The scattering parameter of the square potential in the d wave, bounded by its Born series

In the continuum in three dimensions, H = −∇² + g v(r) (ħ = 1, mass ½), with v(r) = 1 for r < 1 and v = 0 beyond. At zero energy and ℓ = 2 the radial function R approaches r² − a/r³. How tightly do N Born terms confine a at g = −18 and g = 500, and what changes with ℓ = 3?

Bounds are rounded outwards (lower ones down, upper ones up), as is the limit on the eigenvalues x, but coefficients in formulas go to the nearest. Percentages, except shares of μ, come from the printed numbers.

Expand R/r² = Σ(−g)ⁿfₙ from the free solution f₀ = 1. Later orders are bounded and solve −fₙ₊₁″ − 6fₙ₊₁′/r = v fₙ with fₙ₊₁′(1) = −5fₙ₊₁(1). Then a = m₀g − m₁g² + m₂g³ − …, with mₙ = fₙ₊₁(1).

v f₀ = 1
f₁ = 1/10 − r²/14
m₀ = 1/35 ≈ 0.02857143
v f₁ = 1/10 − r²/14
f₂ = 9/1400 − r²/140 + r⁴/504
m₁ = 2/1575 ≈ 0.001269841
v f₂ = 9/1400 − r²/140 + r⁴/504
f₃ = 19/54000 − 9r²/19600 + r⁴/5040 − r⁶/33264
m₂ = 37/606375 ≈ 0.00006101835
m₃ = 118/39414375, m₄ = 5506/37246584375, m₅ = 3308/452279953125, m₆ ≈ 3.621253×10⁻¹⁰

These are moments of a positive measure μ on the eigenvalues x of the Birman–Schwinger kernel K = √v (−∇²)⁻¹ √v, and a = ∫ g dμ/(1 + gx). Here Tr K = 1/10 = 0.1 and Tr K² = 1/350 ≈ 0.0028571, which exceeds each x², so 0 < x < 1/18.7. For g > −18.7, Jensen's inequality for dμ shows that (g/35)/(1 + 2g/45) is below a for repulsion and above it for attraction. For x dμ it gives a ≤ g/35 − (2g²/1575)/(1 + 37g/770). For (1 − 18.7x)dμ, whose mean is (m₁ − 18.7m₂)/(m₀ − 18.7m₁) = 71/2660, it gives a ≥ (5776g/599535)/(1 + 71g/2660) + (15895g/839349)/(1 + 10g/187). With m₀m₂ − m₁² = 1/7640325, m₀m₃ − m₁m₂ = 4/496621125 and m₁m₃ − m₂² = 1/12746608875, the two-point Gauss rule sharpens the first formula to (g/35 + 2g²/4095)/(1 + 4g/65 + 3g²/5005). Decimals are shown rounded, while these formulas, the Born sums and the bounds use unrounded ones. The tables use such rules for N moments, fixing nodes at the ends of the range as needed (Radau, Lobatto), and gaps are relative to a as found by direct integration.

At g = −18 the sector has no bound state, since 18 < 18.7:
N | Born sum | lower | upper | gap
1 | −0.5143 | −13.74 | −0.51 | 317%
2 | −0.9257 | −11.51 | −2.57 | 215%
3 | −1.282 | −9.44 | −3.56 | 141%
4 | −1.596 | −7.89 | −4.115 | 91%
5 | −1.875 | −5.04 | −4.1602 | 21%
6 | −2.124 | −4.31 | −4.16666 | 3.4%
7 | −2.346 | −4.1733 | −4.166919 | 0.15%
Direct integration (uncertified) gives −4.166940, so the four-term sum misses by 62% and the Gauss rule by 1.2%.

At g = 500 the series diverges, its radius being below m₀/m₁ ≈ 22.50:
N | Born sum | lower | upper | gap
1 | 14.29 | 0.515 | 14.3 | 1730%
2 | −303.2 | 0.615 | 2.85 | 281%
3 | 7324 | 0.677 | 1.601 | 116%
4 | −179800 | 0.750 | 1.330 | 73%
5 | 4440000 | 0.757 | 0.883 | 16%
6 | −1.098×10⁸ | 0.7864 | 0.870 | 11%
7 | 2.719×10⁹ | 0.7874 | 0.807 | 2.5%
Direct integration (uncertified) gives 0.7959, so the upper bound has 92% of the slack at N = 4. The hard sphere's a ≤ 1 beats the upper bound up to N = 4.

With ℓ = 3, R approaches r³ − a/r⁴, R/r³ = Σ(−g)ⁿfₙ, f₀ = 1 and −fₙ₊₁″ − 8fₙ₊₁′/r = v fₙ with fₙ₊₁′(1) = −7fₙ₊₁(1):
v f₀ = 1
f₁ = 1/14 − r²/18
m₀ = 1/63 ≈ 0.01587302
v f₁ = 1/14 − r²/18
f₂ = 11/3528 − r²/252 + r⁴/792
m₁ = 2/4851 ≈ 0.0004122861
v f₂ = 11/3528 − r²/252 + r⁴/792
f₃ = 181/1629936 − 11r²/63504 + r⁴/11088 − r⁶/61776
m₂ = 47/3972969 ≈ 0.00001182994
m₃ = 146/417161745
Now Tr K = 1/14 ≈ 0.071429 and Tr K² = 1/882 ≈ 0.0011338, so 0 < x < 1/29. For g > −29, (4693g/584122)/(1 + 275g/15561) + (5887g/751014)/(1 + g/29) ≤ a ≤ g/63 − (2g²/4851)/(1 + 47g/1638). At g = −18 that is −0.585 ≤ a ≤ −0.5619, around the integrated −0.56812, a gap of 4.1% instead of 141%. The Gauss rule (g/63 + 2g²/10395)/(1 + 4g/105 + g²/4095) gives a ≤ −0.56780. Numerically, the largest x is 1/33.22 instead of 1/20.19, and its share of μ 80% instead of 86%.